Spectral gap of a quantum graph with twelve vertices and 13 wires

The wires are AB, AC, AD, BC, BE, CJ, DF, DG, EI, EK, FH, FI, IL of length 1. The Hamiltonian is −d²/dx², with ψ continuous and outgoing slopes that add up to zero at each vertex, so λ₁ = 0. Bound the gap λ₂. How far does it fall when a wire is cut at its midpoint?

Bounds are rounded outwards (lower ones down, upper ones up). Percentages and ratios come from the printed bounds.

Cutting CJ, DG, EK, FH or IL disconnects the graph, so rearrangement compares it only with an interval of the same length 13 (Nicaise): λ₂ ≥ π²/169 ≥ 0.0584.

From above, take ψ linear on each wire, with A = 3, B = 3, C = 5, D = −1, E = −1, F = −4, G = −1, H = −5, I = −4, J = 6, K = −1, L = −5.

wire | ℓ | ∫ψ′² | ∫ψ | ∫ψ²
AB | 1 | 0 | 3 | 9
AC | 1 | 4 | 4 | 49/3
AD | 1 | 16 | 1 | 7/3
BC | 1 | 4 | 4 | 49/3
BE | 1 | 16 | 1 | 7/3
CJ | 1 | 1 | 11/2 | 91/3
DF | 1 | 9 | −5/2 | 7
DG | 1 | 0 | −1 | 1
EI | 1 | 9 | −5/2 | 7
EK | 1 | 0 | −1 | 1
FH | 1 | 1 | −9/2 | 61/3
FI | 1 | 0 | −4 | 16
IL | 1 | 1 | −9/2 | 61/3
all | 13 | 61 | −3/2 | 448/3

With its mean removed, λ₂ ≤ 61/(448/3 − (−3/2)²/13) = 9516/23269 ≤ 0.4090.

On all such functions, ∫ψ′² − 0.39∫ψ² has the diagonal (2.61, 2.61, 2.61, 2.61, 2.61, 2.61, 0.87, 0.87, 2.61, 0.87, 0.87, 0.87) and the off-diagonals −1.065 for ℓ = 1. Of its pivots 2.61, 2.18, 1.14, 1.62, 1.33, 1.75, −0.402, 0.894, 3.10, 0.341, 0.395, 0.094, one is negative, so these functions' gap exceeds 0.39. The rest of a general ψ vanishes at the vertices, adds its energy without a cross term, and costs at least π². By Cauchy–Schwarz, 1/λ₂ ≤ 1/0.39 + 1/π², so λ₂ ≥ 0.3751. Dividing the wires into equal elements, the same two arguments give:

length | nodes | lower | upper | width/upper | time
1 | 12 | 0.391 | 0.408 | 4.2% | 2 ms
1/2 | 25 | 0.3934 | 0.3975 | 1.0% | 2 ms
1/4 | 51 | 0.39398 | 0.39498 | 0.25% | 2 ms
1/8 | 103 | 0.39411 | 0.39437 | 0.066% | 7 ms

On a wire of length ℓ, a solution of energy k² is fixed by its end values, which allows an exact count. The number of levels below k² is Σ⌊kℓ/π⌋ plus the number of negative Gaussian pivots of the vertex matrix with diagonal Σ cot kℓ and off-diagonals −1/sin kℓ.

Here every kℓ is below π, so only the pivots count.

k | pivots, A to L | count
0.62782 | 4.13, 3.43, 1.75, 2.48, 1.93, 2.63, −0.976, 1.24, 4.63, 0.458, 0.593, 4.7×10⁻⁵ | 1
0.62783 | 4.13, 3.43, 1.75, 2.48, 1.93, 2.63, −0.977, 1.24, 4.63, 0.458, 0.593, −8.8×10⁻⁵ | 2

The count alone gives 0.394157 ≤ λ₂ ≤ 0.394171, and its lower bound is 6.7 times the first one.

A cut only removes a constraint, so it cannot raise λ₂. The same count is repeated for each wire that lies on a loop.

cut | trial ψ at its vertices | new λ₂ ≥ | new λ₂ ≤ | change of midpoint
AD | 3, −1 | 0.12130 | 0.12131 | −69%
BE | 3, −1 | 0.12130 | 0.12131 | −69%
DF | −1, −4 | 0.13816 | 0.13817 | −65%
EI | −1, −4 | 0.13816 | 0.13817 | −65%
AC | 3, 5 | 0.29568 | 0.29569 | −25%
BC | 3, 5 | 0.29568 | 0.29569 | −25%
AB | 3, 3 | 0.39416 | 0.39417 | unresolved
FI | −4, −4 | 0.15000 | 0.15001 | −62%

Among these, the largest fall is 69%, for AD or BE.